Sums of squares for the gap of a qubit chain with a matrix-product ground state

On an infinite chain with the states |0⟩, |1⟩, Ω has amplitudes ⋯A(s₁)A(s₂)⋯, where
A(0) = [[2,0], [1,−2]]
A(1) = [[2,2], [0,2]]
In H = Σhᵢ, each h projects 3 adjacent sites on the kernel of their density matrix in Ω. Bound the bulk gap Δ.

All bounds are rounded outwards (lower ones down, upper ones up). The percentage width comes from the printed bounds.

The entries of A(s₁)A(s₂)A(s₃) give the 3-site states that occur in Ω:
(1,1): 8|000⟩ + 8|001⟩ + 12|010⟩ + 8|011⟩ + 8|100⟩ + 12|101⟩ + 16|110⟩ + 8|111⟩
(1,2): 8|001⟩ − 8|010⟩ + 16|011⟩ + 8|100⟩ + 4|101⟩ − 16|110⟩ + 24|111⟩
(2,1): 4|000⟩ + 2|010⟩ + 4|011⟩ + 4|101⟩ + 4|110⟩
(2,2): −8|000⟩ + 8|001⟩ + 4|010⟩ + 8|100⟩ − 4|101⟩ − 8|110⟩ + 8|111⟩
They span 4 of 8 dimensions. Products of length 2 span all 2×2 matrices and 3 sites have exactly 4 zero-energy states. So on any longer stretch those differ only by their end indices, and Ω is the infinite chain's only one. The range of h is the orthogonal complement, spanned by these vectors:
|001⟩ − |100⟩
2|000⟩ + |001⟩ − 2|101⟩
|000⟩ + 2|001⟩ − 2|010⟩ + 2|100⟩ − 2|111⟩
|000⟩ − |001⟩ + 2|010⟩ − 2|011⟩ − |100⟩ + 2|101⟩ − 2|110⟩ + |111⟩

The transfer map E(X) = ΣA(s)XA(s)ᵀ is [[8,4,4,4], [2,0,0,4], [2,0,0,4], [1,−2,−2,8]] on X₁₁,X₁₂,X₂₁,X₂₂. From x²(x − 6)(x − 10) = 0 its top eigenvalue is λ = 10, with left eigenvector L = diag(1, 2) and right R = [[18,4], [4,1]]. The next in modulus is 6, so the correlation length is 1.96.

One site has density matrix [[21,24], [24,29]]/50. A single mode Σₓe^(ikx)(Oₓ − ⟨O⟩)Ω is orthogonal to Ω, so Δ is at most its energy f/S, where f and S are the Fourier sums over all x of ⟨O₀†HOₓ⟩ and of the connected Cₓ = ⟨O₀†Oₓ⟩. Leaving out each O that repeats a bound:
O | ⟨O⟩ | C₀, C₁, C₂ | f | k | S | Δ ≤
|0⟩⟨0| | 21/50 | 609/2500, −41/2500, 1/2500 | 0.442 − 0.0309 cos k + 0.0136 cos 2k | 2π/3 | 0.260 | 1.74
|0⟩⟨1| | 12/25 | 437/1250, 16/625, 4/625 | 0.669 + 0.111 cos k − 0.0101 cos 2k | 0 | 541/1250 | 1.78
|1⟩⟨0| | 12/25 | 237/1250, 16/625, 4/625 | 0.308 + 0.0339 cos k − 0.0105 cos 2k | 0 | 341/1250 | 1.22
Optimizing a plane wave of one tensor B that replaces the A's on 1, 2, 3, 4, 5, 6 sites (4, 8, 16, 32, 64, 128 parameters, 0.1 s) gives Δ ≤ 0.104, 0.0989, 0.0954, 0.0928, 0.0908, 0.0892 at k = 0.

Lower bounds. Let εₘ be the least nonzero level of m consecutive terms with open ends. Terms more than 2 apart commute, so their products are ≥ 0, and ‖h‖ ≤ 1. Squaring the block and adding its translates, as Knabe did, then gives Δ ≥ (mεₘ − 2²)/(m − 2), which no length below makes positive. More flexibly, a semidefinite program makes Σᵢⱼhᵢhⱼ/(m − |i − j|) − γΣhᵢ/m + Y⊗1 − 1⊗Y ≥ 0 on the block, where Y acts on the excited states of m − 1 terms, within each class of strings that they connect. Over all translates Y cancels and only distant products are missing, so H² ≥ γH and Δ ≥ γ.
m | largest matrix | εₘ ≥ | unknowns in Y | γ | seconds
3 | 32 | 0.1857 | 78 | fails (≈ −0.032) | 0.02
4 | 64 | 0.1033 | 406 | fails (≈ −0.013) | 0.1
5 | 128 | 0.0641 | 1830 | fails (≈ −0.00093) | 3
6 | 256 | 0.0437 | 7750 | 0.00829 | 82
7 | 512 | 0.0326 | – | not run | 0.1

What mattered at m = 6. Each version of that inequality is limited by a worst block state (uncertified), whose products at distance 0, 1, … add up to about the best γ, in units of its energy. With Y = 0 it has 5, 18, 27, 27, 18, 5% of its energy on successive terms, whereas Y forces equal shares.
version | products by distance | γ
Y = 0 | 1.000, −1.162, 0.015, 0.005, 0.001, 0.0001 | none
no products beyond distance 2 | 1.000, −1.050, 0.018 | none
full | 1.0000, −1.0360, 0.0194, 0.0125, 0.0078, 0.0047 | 0.00829

So 0.00829 ≤ Δ ≤ 0.0892, a width of 91% of the upper bound. A ring of 14 sites has gap 0.0281 (uncertified).